Exactly solvable pieces for the SU(3) Heisenberg model on a bond-depleted simple cubic lattice, J = (1, 1, 3/4)

SU(3) spins, each with three colours, sit on an infinite simple cubic lattice with 1/3 of its bonds removed. Its 3D cell has eight sites (A1 to A4, B1 to B4), and A1(1,0,0) is A1 shifted by (1,0,0) cells. Each cell's 16 bonds form three symmetry classes:
class 1, J₁ = 1: A1–A1(1,0,0), A2–A2(1,0,0), A3–A3(1,0,0), A4–A4(1,0,0) (making chains)
class 2, J₂ = 1: A1–B1, A1–B3, A2–B1, A2–B3, A3–B2, A3–B4, A4–B2, A4–B4 (making squares)
class 3, J₃ = 3/4: A1–A3(0,0,1), A1–A4(0,1,1), A2–A3, A2–A4(0,1,0) (making squares)
H = Σ J Pᵢⱼ counts each bond once, and Pᵢⱼ swaps two sites' colours. Bound the ground-state energy per site, e.

Decimal bounds are rounded outwards (lower ones down, upper ones up). Gaps and percentages come from the printed numbers.

Let pₖ be the mean of ⟨P⟩ over class k. The classes have 1/2, 1 and 1/2 bonds per site, so e = (1/2)p₁ + p₂ + (3/8)p₃. An operator inequality on a small piece, averaged over its symmetry copies, constrains p₁, p₂ and p₃ in any state. Minimizing e under such constraints gives a lower bound. A piece's sites are numbered as listed. The sum C of all swaps within a set equals Σ (column − row) over the boxes of its Young diagram, which has at most three rows, and subsets' diagrams combine by the Littlewood–Richardson rule. Diagrams are given by row lengths, in the order of the C terms.

Single bonds allow −1 ≤ p₁, p₂, p₃ ≤ 1, so e ≥ −15/8, with the optimum p = (−1, −1, −1).

Stars.
(a) On the three-arm star {A1, B1, B3, A3(0,0,1)}, P₁₂+P₁₃+P₁₄ = C(1…4) − C(2…4) has minimum −2, at [2,1,1] [2,1] (C = −2, 0), and next −1, at [3,1] [3] (C = 2, 3). Its bonds 1–2, 1–3 (class 2) and 1–4 (class 3) give 2p₂ + p₃ ≥ −2, which the last optimum's −3 violates.
(b) On the four-arm star {A1, B1, B3, A1(1,0,0), A1(−1,0,0)}, P₁₂+P₁₃+P₁₄+P₁₅ = C(1…5) − C(2…5) has minimum −2, at [2,2,1] [2,2] (C = −2, 0) and [3,1,1] [3,1] (C = 0, 2), and next −1, at [4,1] [4] (C = 5, 6). Its bonds 1–4, 1–5 (class 1) and 1–2, 1–3 (class 2) give 2p₁ + 2p₂ ≥ −2, which the last optimum's −4 violates.
(c) The four-arm star {A1, B1, B3, A3(0,0,1), A4(0,1,1)} has the levels of (b). Its bonds 1–2, 1–3 (class 2) and 1–4, 1–5 (class 3) give 2p₂ + 2p₃ ≥ −2, which the last optimum's −4 violates.
By (a), (b) and (c), e = (1/8)(2p₂ + p₃) + (1/4)(2p₁ + 2p₂) + (1/8)(2p₂ + 2p₃) ≥ −1/4 − 1/2 − 1/4 = −1, now at p = (0, −1, 0).

Complete multipartite pieces.
(d) On the square {A1, A2, B1, B3} (opposite corners first), P₁₃+P₁₄+P₂₃+P₂₄ = C(1…4) − C(3,4) − C(1,2) has minimum −2, at [2,1,1] [2] [1,1] (C = −2, 1, −1) and [2,2] [2] [2] (C = 0, 1, 1), up to swapping like groups of sites, and next 0, for example at [2,1,1] [1,1] [1,1] (C = −2, −1, −1). Its four bonds of class 2 give 4p₂ ≥ −2, which the last optimum's −4 violates.
The new optimum also rests on a piece of an earlier kind.
(e) On the six-arm star {A1, B1, B3, A1(1,0,0), A1(−1,0,0), A3(0,0,1), A4(0,1,1)}, P₁₂+P₁₃+P₁₄+P₁₅+P₁₆+P₁₇ = C(1…7) − C(2…7) has minimum −2, at [3,3,1] [3,3] (C = 1, 3), [4,2,1] [4,2] (C = 3, 5) and [5,1,1] [5,1] (C = 7, 9), and next −1. Its bonds 1–4, 1–5 (class 1), 1–2, 1–3 (class 2) and 1–6, 1–7 (class 3) give 2p₁ + 2p₂ + 2p₃ ≥ −2, which the last optimum's −2 just meets.
By (b), (e) and (d), e = (1/16)(2p₁ + 2p₂) + (3/16)(2p₁ + 2p₂ + 2p₃) + (1/8)(4p₂) ≥ −1/8 − 3/8 − 1/4 = −3/4, now at p = (−1/2, −1/2, 0).

Trial states give upper bounds.
A group of n sites, antisymmetrized in n colours, has P = −1 inside. Between groups of n and m sites with s colours in common, ⟨P⟩ = s/(nm).
Colour {A1, B3} with 1,2, {A2, B1} with 2,3, {A3, B4} with 1,3, {A4, B2} with 1,2, {A1(0,0,1), B1(0,0,1)} with 2,3, {A2(0,0,1), B3(0,0,1)} with 1,2, {A3(0,0,1), B4(0,0,1)} with 2,3 and {A4(0,0,1), B2(0,0,1)} with 1,3, and repeat by (2,0,0), (1,0,−1) and (0,1,0). Then p₁ = 1/4, p₂ = (8 × (−1) + 8 × 1/4)/16 = −3/8 and p₃ = 1/4, so e ≤ −5/32 = −0.15625.
Colour {A1, B3} with 1,2, {A2, B1, A2(1,0,0)} with 1,2,3, {A3, B2, B4} with 1,2,3, {A4, A4(1,0,0), B4(1,0,0)} with 1,2,3, {A1(0,0,1), B1(0,0,1), B3(0,0,1)} with 1,2,3 and {A3(0,0,1), B2(0,0,1)} with 1,3, and repeat by (2,0,0), (1,0,−1) and (1,−1,0). Then p₁ = (2 × (−1) + 6 × 1/3)/8 = 0, p₂ = (8 × (−1) + 8 × 1/3)/16 = −1/3 and p₃ = (1/4 + 7 × 1/3)/8 = 31/96, so e ≤ −163/768 < −0.2122.
Random colours have e = 5/8, and the second state gains 643/768 on that.

Each row keeps the pieces above it, except in the last column. Gaps run from the exact fractions above to the −163/768 of the second state, relative to that gain.
pieces added | inequalities kept for these pieces (the strongest for each left side) | e ≥ | gap | e ≥ from these and single bonds
single bonds | 6 | −1.8750 | 199% | −1.8750
stars | 16 | −1.0000 | 94% | −1.0000
complete multipartite pieces | 3 | −0.7500 | 64% | −1.0000
The last column also rests on:
  2p₁ + 2p₃ ≥ −2, from equal weights on the square {A1, A3(1,0,1), A1(1,0,0), A3(0,0,1)} (opposite corners first)
  for complete multipartite pieces, e = (1/8)p₁ + (1/4)(4p₂) + (3/16)(2p₁ + 2p₃) ≥ −1/8 − 1/2 − 3/8 = −1
Of the inequalities kept in all rows together, 13 aren't printed above, as no bound in the table needs them.

So −0.7500 ≤ e ≤ −0.2122. The second state leaves slack 4/3 in (b), 95/48 in (e) and 2/3 in (d). Multiplied by 1/16, 3/16 and 1/8, that is 15.5%, 69.0% and 15.5% of the gap of 413/768. With e ≤ −163/768, single bonds and the lettered inequalities force p₁ ≤ 0.951; −0.500 ≤ p₂ ≤ 0.461.

With unweighted pieces alone, the bound depends on the number of colours as follows:
colours | inequalities that decide | e ≥
2 | 2p₂ + p₃ ≥ −1 (three-arm star); 2p₁ + 2p₂ ≥ −1 (four-arm star); 2p₂ + 2p₃ ≥ −1 (four-arm star) | −1/2
3 | 2p₁ + 2p₂ ≥ −2 (four-arm star); 2p₁ + 2p₂ + 2p₃ ≥ −2 (six-arm star); 4p₂ ≥ −2 (square) | −3/4
4 | p₂ ≥ −1 (bond); 2p₁ + 2p₂ ≥ −3 (four-arm star); 2p₁ + 2p₂ + 2p₃ ≥ −3 (six-arm star) | −5/4
5 | p₁ ≥ −1 (bond); p₂ ≥ −1 (bond); 2p₁ + 2p₂ + 2p₃ ≥ −4 (six-arm star) | −3/2
6 | p₁ ≥ −1 (bond); p₂ ≥ −1 (bond); 2p₁ + 2p₂ + 2p₃ ≥ −5 (six-arm star) | −27/16
8 | p₁ ≥ −1 (bond); p₂ ≥ −1 (bond); p₃ ≥ −1 (bond) | −15/8